Bose–Hubbard model on the stacked honeycomb lattice at filling 2

Each site of the infinite stacked honeycomb lattice (honeycomb layers directly above one another) holds any number of bosons, n = b†b. A site has 3 in-plane bonds and 2 interlayer bonds.
H = −Σ_in-plane K_ij − ½ Σ_interlayer K_ij + Σ u_i, with K_ij = b_i†b_j + h.c. and u = 5n(n − 1).
Bound e, the lowest energy per site at mean density ⟨n⟩ = 2.

Bounds and percentage ranges are rounded outwards (lower ends down, upper ends up). Gaps and other percentages come from the printed numbers.

Anderson's bound writes H as a sum of overlapping cluster Hamiltonians h, each at least its lowest level. A chemical potential handles the density: replacing u by v = u − 9.5n shifts e by −19. Each h conserves N = Σ n, so small N can be diagonalized (levels at or near the minimum are rounded down, to certified floors). For the tail of large N, h is bounded by a sum of one-site floors, since ±K_ij ≤ n_i + n_j.
An in-plane bond has h = −K₁₂ + ¼(v₁ + v₂). On |2, 2⟩, |3, 1⟩, |4, 0⟩ (symmetrized) it is [−9/2, −2√3, 0; −2√3, −2, −2; 0, −2, 11/2]. For N = 0…4 the lowest levels are 0, −3.375, −5.858, −7.03, −7.0412. For whole n the floor is 1.25n² − 4.625n ≥ 1.6n − 7.45 on each end, so h ≥ 1.6N − 14.9, which is at least −6.9 from N = 5 on.
An interlayer bond has 1/2 times the h of an in-plane bond.
So e ≥ 19 + 3/2 × (−7.0412) − 3.5206 ≥ 4.917.

For the star of bonds around a site, let h be 0.59u − 7.33n at the centre, plus the mean of 0.32u − 3.72n − 1.5K over its 3 in-plane neighbours, plus the mean of 0.09u − 0.96n − 0.5K over its 2 interlayer neighbours. For N = 0…15 the lowest levels are 0, −7.468, −10.061, −11.907, −13.439, −14.684, −15.631, −16.382, −16.987, −17.453, −17.773, −17.953, −17.9948, −17.896, −17.657, −17.281, and none is below −16.768 from there to N = 20. For whole n the floor is 2.95n² − 12.28n ≥ n − 14.76 on the centre, (8/15)n² − (341/150)n ≥ n − 5.02 on each of 3 tips and 0.225n² − 0.955n ≥ n − 4.22 on each of 2 tips, so h ≥ N − 38.26, which is at least −17.26 from N = 21 on. The stars add up to H with u replaced by u − 12.01n, so e ≥ 24.02 − 17.9948 ≥ 6.025.

Trial states bound e from above. The best Gutzwiller product of one-site states that was found has probabilities P(0), P(1), … ≈ 0.009, 0.221, 0.550, 0.201, 0.018, 0.001, <0.001, … with |⟨b⟩| = 1.24. From its unrounded amplitudes, on-site energy 12.692 and hopping −6.182 give e ≤ 6.510. Products of clusters of 2 sites, holding 1/3 of the in-plane bonds, give 6.468. Those of 4 sites, holding 1/2 of the in-plane bonds, give 6.446.

In the table, a cluster's bonds first have equal weights within a class, each with its share of its ends. Then each u, n and bond gets its own weight. The chemical potential is optimized for every entry. Sectors up to the listed N are certified one by one, on symmetric states, which hold the lowest level by Perron–Frobenius. Gaps from the reweighted bounds to 6.446 are relative to T = 6.21, the size of the hopping energy in the cluster product.
clusters | sites | N ≤ | states in the largest sector | e ≥ (equal) | e ≥ (reweighted) | gap | seconds
bonds | 2, 2 | 24 | 13 | 4.917 | 4.917 | 25% | 0.1
4-rings | 4 | 12 | 119 | 5.620 | 5.620 | 13% | 0.06
stars | 6 | 21 | 8048 | 6.009 | 6.026 | 6.8% | 3
two 4-rings on one bond | 6, 6 | 21 | 16588 | 5.843 | 5.948 | 8.0% | 8

Once averaged over the lattice's symmetries, a state has the same ⟨n⟩, ⟨u⟩ and ⟨K⟩ throughout each class, and reweighting exploits that. The optimum of the equally weighted stars has these uncertified averages:
part | averages | its best share of the class's u or K
α: 1 site of degree 5 | ⟨n⟩ = 2.00, ⟨u⟩ = 12.61 | 0.58
β: 3 sites of degree 1 | ⟨n⟩ = 2.00, ⟨u⟩ = 12.35 | 0.33
γ: 2 sites of degree 1 | ⟨n⟩ = 2.00, ⟨u⟩ = 12.06 | 0.09
3 in-plane bonds α–β | ⟨K⟩ = 3.25 | 1.00
2 interlayer bonds α–γ | ⟨K⟩ = 3.10 | 1.00
After reweighting, ⟨u⟩ = 12.46 on sites, ⟨K⟩ = 3.24 on in-plane bonds and ⟨K⟩ = 3.14 on interlayer bonds. Leaving the weights of n or of u unoptimized gives 6.014 or 6.009. With all weights free, also making equivalent sites agree on every P(n) up to n = 5 adds nothing visible. At the reweighted optimum (6.026) the 6-site cluster has N = 12, and P(n) ≈ 0.008, 0.208, 0.575, 0.195, 0.014, <0.001, … on a site of degree 5, against 0.009, 0.219, 0.553, 0.200, 0.018, 0.001, <0.001, … in the cluster product. Thus 6.026 ≤ e ≤ 6.446, and the Gutzwiller bound is too high by 1.0% to 7.8% of T.

With the hopping scaled by s, using reweighted 4-rings:
s | e ≥ | Gutzwiller e ≤ | its largest |⟨b⟩|
1/4 | 9.630 | 10.000 | 0
1/2 | 8.614 | 9.280 | 1.06
3/4 | 7.210 | 7.993 | 1.19
5/4 | 3.931 | 4.919 | 1.28
3/2 | 2.183 | 3.257 | 1.30
2 | −1.428 | −0.209 | 1.33
As e is concave in s, the true hopping energy at s = 1 is at least (−1.428 − 6.446)/1 = −7.874 and at most (6.446 − 8.614)/0.5 = −4.336.